TM gap above band 2 of a rectangular photonic crystal of round rods, with plane group p2mg

Light in the plane of an infinite crystal obeys −∇²E = (2πν)² εE, for the field perpendicular to the plane, where ν is 1 over the vacuum wavelength. The cell is spanned by perpendicular vectors of lengths 1 and 0.8. With centres in fractional coordinates, ε = 9 in discs of radius 0.17 centred at (1/4, 0.95) and (3/4, 0.05); and ε = 1 elsewhere. Bound max ν₂(k) and min ν₃(k) over the Brillouin zone.

Bounds, including that on |k|, are rounded outwards (lower ones down, upper ones up). So are the percentages that bound gap/midgap, which come from the printed bounds on ν.

Wave vectors are listed in the reciprocal basis, so exp(2πi G·r) is periodic for integers G = (h, j), and |G|² = h² + 1.5625j². The discs fill f = 2×π×0.17²/0.8 ≈ 0.2270 of the cell. So ε has mean 2.816 and Fourier coefficients 8 × f F S, where F = 2J₁(x)/x at x = 2π|G| × radius, and S is the mean of exp(−2πi G·r) over the centres. These are the first few, with each entry calculated from unrounded values:

G | G² | x | F | S | coefficient
(1, 0) | 1 | 1.07 | 0.864 | 0 | 0
(0, 1) | 1.5625 | 1.34 | 0.793 | 0.951 | 1.370
(1, 1) | 2.5625 | 1.71 | 0.676 | 0.309 | 0.380
(2, 0) | 4 | 2.14 | 0.528 | −1 | −0.959
(2, 1) | 5.5625 | 2.52 | 0.391 | −0.951 | −0.675
(0, 2) | 6.25 | 2.67 | 0.337 | 0.809 | 0.496
(1, 2) | 7.25 | 2.88 | 0.267 | 0.588 | 0.285

Write [g] for a function's matrix in the kept plane waves. Ritz's method, with [ε], gives upper bounds. By Cauchy–Schwarz, multiplication by a positive g is at least the operator that is [1/g]⁻¹ on those waves and 0 on the rest. Apply that to g = c − ε, with a constant c > 9. The omitted waves then decouple and see ε = c. So replacing [ε] by c − [1/g]⁻¹ gives lower bounds, so long as each omitted wave has |k + G|² ≥ cν².

Symmetry and time reversal leave 1/4 of the zone, a quadrilateral with corners Γ = (0, 0), X = (1/2, 0), Y = (0, 1/2) and S = (1/2, 1/2). There |k| ≤ 0.801, so c = (least omitted |G| − 0.801)²/0.78², rounded down, serves up to ν = 0.78. Where a coarse search puts the edges:

waves | next G² | c | ν₂ at (0, 1/4) | ν₃ at Y | time
15 | 6.25 | 4.74 | ≤ 0.456, no lower bound | ≤ 0.549, no lower bound | 3 ms
47 | 18.0625 | 19.5 | [0.4409, 0.4494] | [0.518, 0.532] | 8 ms
133 | 55.0625 | 72 | [0.4479, 0.4490] | [0.5290, 0.5307] | 28 ms
353 | 140.5625 | 200 | [0.44869, 0.44889] | [0.53015, 0.53050] | 0.2 s

With 353 waves, the symmetry points and corners have:

k | vacuum ν² | ν₂ | ν₃
Γ | 0, 1 (×2) | [0.443, 0.444] | [0.634, 0.636]
X | 1/4 (×2), 29/16 (×4) | [0.281, 0.282] | [0.731, 0.733]
Y | 0.39 (×2), 1.39 (×4) | [0.441, 0.442] | [0.530, 0.531]
S | 0.64 (×4) | [0.367, 0.368] | [0.616, 0.617]

The quadratic form is convex in k. So on a triangle, the top Ritz value in the centre's two lowest states is greatest at a corner, and bounds ν₂ from above. Five triangles give ν₂ ≤ 0.4843:

corners | its ν there
Γ, Y, (1/4, 1/4) | 0.4639, 0.4806, 0.4286
Γ, (1/4, 0), (1/4, 1/4) | 0.4679, 0.3975, 0.4144
(1/4, 0), X, (1/4, 1/4) | 0.3942, 0.2937, 0.4194
(1/4, 1/4), Y, S | 0.4268, 0.4843, 0.4017
(1/4, 1/4), X, S | 0.4168, 0.3020, 0.4225

For ν₃, take the lower-bound form, replace it by its tangent in k at the centre, and add a large penalty, of rank two, on its own two lowest states there. The least eigenvalue is then at most ν₃², and concave in k, so it's least at a corner. Five triangles give ν₃ ≥ 0.4781:

corners | its ν there
Γ, (0, 1/4), (1/4, 1/4) | 0.6180, 0.6075, 0.6116
Γ, X, S | 0.5642, 0.7162, 0.4929
(0, 1/4), Y, (1/4, 1/4) | 0.6057, 0.4781, 0.6029
(1/4, 1/4), Y, (1/4, 1/2) | 0.5883, 0.4995, 0.5294
(1/4, 1/4), (1/4, 1/2), S | 0.5927, 0.5293, 0.5911

Now bisect the worst cell repeatedly, each half keeping its parent's bound if that is better.

triangles | max ν₂ ≤ | min ν₃ ≥ | gap/midgap ≥ | time
2 + 2 | 0.5001 | 0.4636 | not proved | 0.1 s
5 + 5 | 0.4843 | 0.4781 | not proved | 0.4 s
20 + 20 | 0.4529 | 0.5283 | 15.3% | 2.0 s
80 + 80 | 0.4496 | 0.5301 | 16.4% | 7.6 s

So 0.4496 < ν < 0.5301 has no TM mode. Conversely ν₂ ≥ 0.4493 at (0, 5/16) and ν₃ ≤ 0.5305 at Y, which encloses both edges and limits the ratio to 16.6%. Before rounding, the cutoff's uncertainty in those two levels makes up 95% of the enclosures' combined width. Those two Ritz states hold 94% and 58% of their electric energy where ε = 9.

TE modes fill this gap: band 2 runs from below 0.414 at X to above 0.681 at Γ.

With 147 waves and other sizes:

radius | max ν₂ | min ν₃
0.14 | [0.489, 0.492] | [0.582, 0.586]
0.16 | [0.460, 0.462] | [0.547, 0.550]
0.18 | [0.437, 0.439] | [0.509, 0.513]
0.2 | [0.420, 0.422] | [0.473, 0.476]

Raising ε anywhere lowers every frequency, so 0.462 < ν < 0.509 stays free of TM modes even if each radius errs independently by up to 0.01.